Zero-point isotope shift between ¹²⁰Sn⁷⁸Se and ¹²⁰Sn⁸⁰Se

The ¹Σ⁺ state of ¹²⁰Sn⁷⁸Se, not rotating, is modelled in cm⁻¹ on the whole line by

H = −0.699617 d²/dx² + V, V = 39150y² + 1000y³ + 900y⁴ − 800y⁵, y = 1 − e⁻ˣ < 1.

Here x = 1.4(r − 2.343) for a bond length r in Å, and the reduced mass 47.2272 u gives the kinetic coefficient K = 0.699617. V was fitted to CCSD(T)/def2-TZVPP energies from 2.13 to 2.66 Å (rms error 0.8 cm⁻¹ about its unrounded minimum) and made to keep a single well outside that range; the rounded numbers define H.

For ¹²⁰Sn⁸⁰Se (reduced mass 47.9543 u) V is the same and K = 0.689009. With E(K) the lowest eigenvalue, bound Δ = E(0.699617) − E(0.689009), and the rms spread of r in ¹²⁰Sn⁷⁸Se. All claims are about this model, not about experiment.

Bounds, including derived ones and any figure marked "at least", are rounded outwards (lower ones down, upper ones up). Percentages of Δ come from the printed bounds, and ⟨V⟩ is the printed upper bound less the kinetic energy.

Sturm's theorem gives V ≥ 38950(y + 3×10⁻⁵)² − 0.007, a Morse curve, so at each K used below

E(K) ≥ 1.00003√(38950K) − K/4 − 0.007.

This is 164.899 for ¹²⁰Sn⁷⁸Se and 163.645 for ¹²⁰Sn⁸⁰Se. The state exp(−px − be⁻ˣ) has kinetic energy Kp/2. For ¹²⁰Sn⁷⁸Se, p = 236.12 and b = 236.6 give 82.596783 and ⟨V⟩ ≈ 82.743874, so E ≤ 165.340657, with energy variance 0.05445. For ¹²⁰Sn⁸⁰Se, p = 237.92 and b = 238.4 give 81.964511 and ⟨V⟩ ≈ 82.119060, so E ≤ 164.083571, with energy variance 0.05269. From V ≥ 38900y², the next levels are at least 493.3 and 489.5. Temple's inequality subtracts 0.05445/327.96 and 0.05269/325.42, leaving the lower bounds 165.340490 and 164.083408.

Subtracting gives 0.81 ≤ Δ ≤ 1.70 with the Morse bound. But H is linear in K, so E(K) is concave, and the slope Δ/0.010608 lies between those of chords reaching a distance h further out on either side, to fictitious masses. Errors in E are then multiplied by 0.010608/h, while curvature costs more as h grows. With h = 0.1, the Morse formula gives E(0.799617) ≥ 176.278 and E(0.589009) ≥ 151.316, so

(176.278 − 165.340657)/0.1 ≤ Δ/0.010608 ≤ (164.083571 − 151.316)/0.1, or 1.16 ≤ Δ ≤ 1.36.

The table repeats this with three grades of bound on E, each also calculated at the fictitious masses. The last multiplies the trial state by a sextic in y (5 ms per mass), which gives [165.3406011, 165.3406012] and [164.0835160, 164.0835161] for the two real ones.

Δ from | Morse | Temple | Temple, 7 functions
subtraction | [0.81, 1.70] | [1.25691, 1.25725] | [1.2570850, 1.2570852]
h = 0.3 | [1.12, 1.46] | [1.14, 1.45] | [1.14, 1.45]
h = 0.1 | [1.16, 1.36] | [1.21, 1.32] | [1.21, 1.32]
h = 0.03 | [1.07, 1.43] | [1.239, 1.277] | [1.239, 1.276]
h = 0.007 | [0.5, 2.0] | [1.248, 1.266] | [1.249, 1.266]
h = 0.001 | [−3.5, 6.0] | [1.250, 1.265] | [1.251, 1.263]

With the Morse bound, chords at h = 0.1 narrow the width from 71% of Δ to 16%. With Temple's, subtraction (0.027% of Δ) beats the best chords (1.2%, at h = 0.001). With 7 functions, subtraction (1.6×10⁻⁵% of Δ) beats the best chords (0.95%, at h = 0.001). The table's best ends give 1.2570850 ≤ Δ ≤ 1.2570852 cm⁻¹. The harmonic rule √39150·(√0.699617 − √0.689009) = 1.259491 is too high by at least 0.0024; less the Morse term 0.010608/4 it is 1.256839, too low by at least 0.00024.

The slope dE/dK is ⟨−d²/dx²⟩. Chords to K = 0.699617 ± 0.0007, with 11 functions, put it between 118.022 and 118.082, so Heisenberg's inequality gives Var x ≥ 1/(4·118.082). In the other direction, the sum rule Σₙ(Eₙ − E₀)|x₀ₙ|² = 0.699617 gives Var x ≤ 0.699617/(E₁ − E₀). From V ≥ 38900y², E₂ ≥ 820, and Lehmann's method with 10 functions proves E₁ − E₀ ≥ 329.698. Dividing by the scale 1.4 Å⁻¹, the rms spread of r in ¹²⁰Sn⁷⁸Se lies in [3.2866, 3.2904] pm. A grid solution has 3.2887 pm, with 0.20% of the sum rule beyond n = 1 (both uncertified). The harmonic value 3.28389 pm is too low by at least 0.0027 pm.

Gaps and ratios use the printed bounds unless stated. Intermediate decimals and uncertified values are each rounded from full precision.